Lower bounds from smaller clusters, for charges (+2, −1, +2, −3) of masses (∞, 10, 3, 1)

Four point charges move in continuous three-dimensional space, with H = Σ pᵢ²/2mᵢ + Σᵢ<ⱼ qᵢqⱼ/rᵢⱼ and ħ = 1. Particles 1 to 4 have charges +2, −1, +2, −3 and masses ∞, 10, 3, 1. E is the bottom of the spectrum. Labels such as 12 name groups of particles. Bound E by splitting H.

Bounds are rounded outwards (lower ones down, upper ones up). Gaps, and percentages of them, come from the printed numbers.

If H is split into pieces, E is at least the sum of their ground energies. An attraction −g/r with kinetic energy νk²/2, where the momentum k is conjugate to the separation, has the ground energy −g²/(2ν). An isolated pair has ν = 1/mᵢ + 1/mⱼ:
attracting pairs | g | ν | energy alone
12 | 2 | 0.1 | −20
14 | 6 | 1 | −18
23 | 2 | 13/30 | −60/13
34 | 6 | 4/3 | −13.5

Drop the repulsions (13, 24) and divide each particle's kinetic energy equally among its attractions. Rounded down, the pairs get ν₁₂ = 0.05; ν₁₄ = 0.5; ν₂₃ = 0.2166; ν₃₄ = 2/3, so E ≥ −½[4/0.05 + 36/0.5 + 4/0.2166 + 36/(2/3)] ≥ −112.24. Better, particle 2 gives all to 12; 3 gives 0.57 to 23 and 0.43 to 34; 4 gives 0.57 to 14 and 0.43 to 34. Then ν₁₂ = 0.1; ν₁₄ = 0.57; ν₂₃ = 0.19; ν₃₄ = 0.5733, and E ≥ −½[4/0.1 + 36/0.57 + 4/0.19 + 36/0.5733] ≥ −93.51.

Any combination Σcₙpₙ with cⱼ − cᵢ = 1 (and c₁ = 0) is conjugate to the separation of i and j. A semidefinite program picks
k₁₂ = p₂ + 0.213p₃ + 0.075p₄, ν₁₂ = 0.0947
k₁₄ = 0.012p₂ + 0.215p₃ + p₄, ν₁₄ = 0.704
k₂₃ = −0.149p₂ + 0.851p₃ + 0.237p₄, ν₂₃ = 0.217
k₃₄ = −0.017p₂ − 0.412p₃ + 0.588p₄, ν₃₄ = 0.814
To three decimals, Σνk² is 0.1p₂² + 0.332p₃² + 0.998p₄² − 0.001p₃·p₄, and twice the kinetic energy is 0.1p₂² + 0.333p₃² + p₄². Unrounded, the latter minus the former is positive semidefinite. So E ≥ −½[4/0.0947 + 36/0.704 + 4/0.217 + 36/0.814] ≥ −78.02.

A triple can also keep part of a repulsion. Each takes a positive part of the kinetic form, which fixes its three ν (rounded here, with their shares of the isolated values; the rest of each is spent in triples that lack that pair). Its energy is at least inf (hφ)/φ for its Hamiltonian h and any φ > 0 (Barta). Here log φ is a polynomial of 255 terms in compactified distances, and Bernstein expansions verify the infimum. With optimized shares:
124: potential −1.34/r₁₂ − 3.18/r₁₄ + 2.4/r₂₄, with ν₁₂ = 0.06539 (65%), ν₁₄ = 0.33676 (34%), ν₂₄ = 0.33813 (31%). Its pair 14 alone would have −15.01, and the triple is above −15.149.
123: potential −0.66/r₁₂ − 1.5/r₂₃ + 1.32/r₁₃, with ν₁₂ = 0.03438 (34%), ν₂₃ = 0.16748 (39%), ν₁₃ = 0.06162 (18%). Its pair 23 alone would have −6.717, and the triple is above −6.774.
234: potential −0.5/r₂₃ − 1.02/r₃₄ + 0.6/r₂₄, with ν₂₃ = 0.09855 (23%), ν₃₄ = 0.20629 (15%), ν₂₄ = 0.02238 (2.0%). Its pair 34 alone would have −2.522, and the triple is above −2.543.
134: potential −2.82/r₁₄ − 4.98/r₃₄ + 2.68/r₁₃, with ν₁₄ = 0.6235 (62%), ν₃₄ = 1.0219 (77%), ν₁₃ = 0.0880 (26%). Its pair 34 alone would have −12.13, and the triple is above −13.494.
So E ≥ −15.149 − 6.774 − 2.543 − 13.494 ≥ −37.96.

From above, 200 correlated Gaussians give E ≤ −35.65, in ball arithmetic. Relative to that energy:
pieces | E ≥ | gap | seconds
pairs, equal shares | −112.24 | 215% | –
pairs, tuned shares | −93.51 | 162% | –
pairs, mixed momenta | −78.02 | 119% | 0.04
triples | −37.96 | 6.5% | 95
Thus −37.96 ≤ E ≤ −35.65, from the row for triples. Triples close 95% of the gap that pairs leave.

The rest is uncertified. The triples' own trial energies add up to −37.69, so up to about 12% of their gap comes from bounding them, and the rest from the splitting. With the repulsions dropped, the best triples would give about −75.4. In the Gaussian state the repulsion is 10.8 (13) and 9.54 (24), or 48% of the pairs' gap of 42.37. Each triple's mean in that state exceeds its bound. The last column is the loss, relative to |E|, of the best splitting without that triple and its copies.
triple | mean | excess, over all copies | loss without it
124 | −14.433 | 0.716 | 18%
123 | −6.471 | 0.303 | 6.0%
234 | −1.841 | 0.702 | 2.0%
134 | −12.906 | 0.588 | 33%

The relaxations' optimal ⟨1/r⟩, beside the Gaussian state's:
pairs | coupling | pairs' optimum | triples' optimum | Gaussians
12 | −2 | 21.1 | 17 | 19.5
13 | +4 | dropped | 2.9 | 2.70
14 | −6 | 8.52 | 4.4 | 3.43
23 | −2 | 9.22 | 4.1 | 2.72
24 | +3 | dropped | 2.6 | 3.18
34 | −6 | 7.37 | 4.5 | 4.43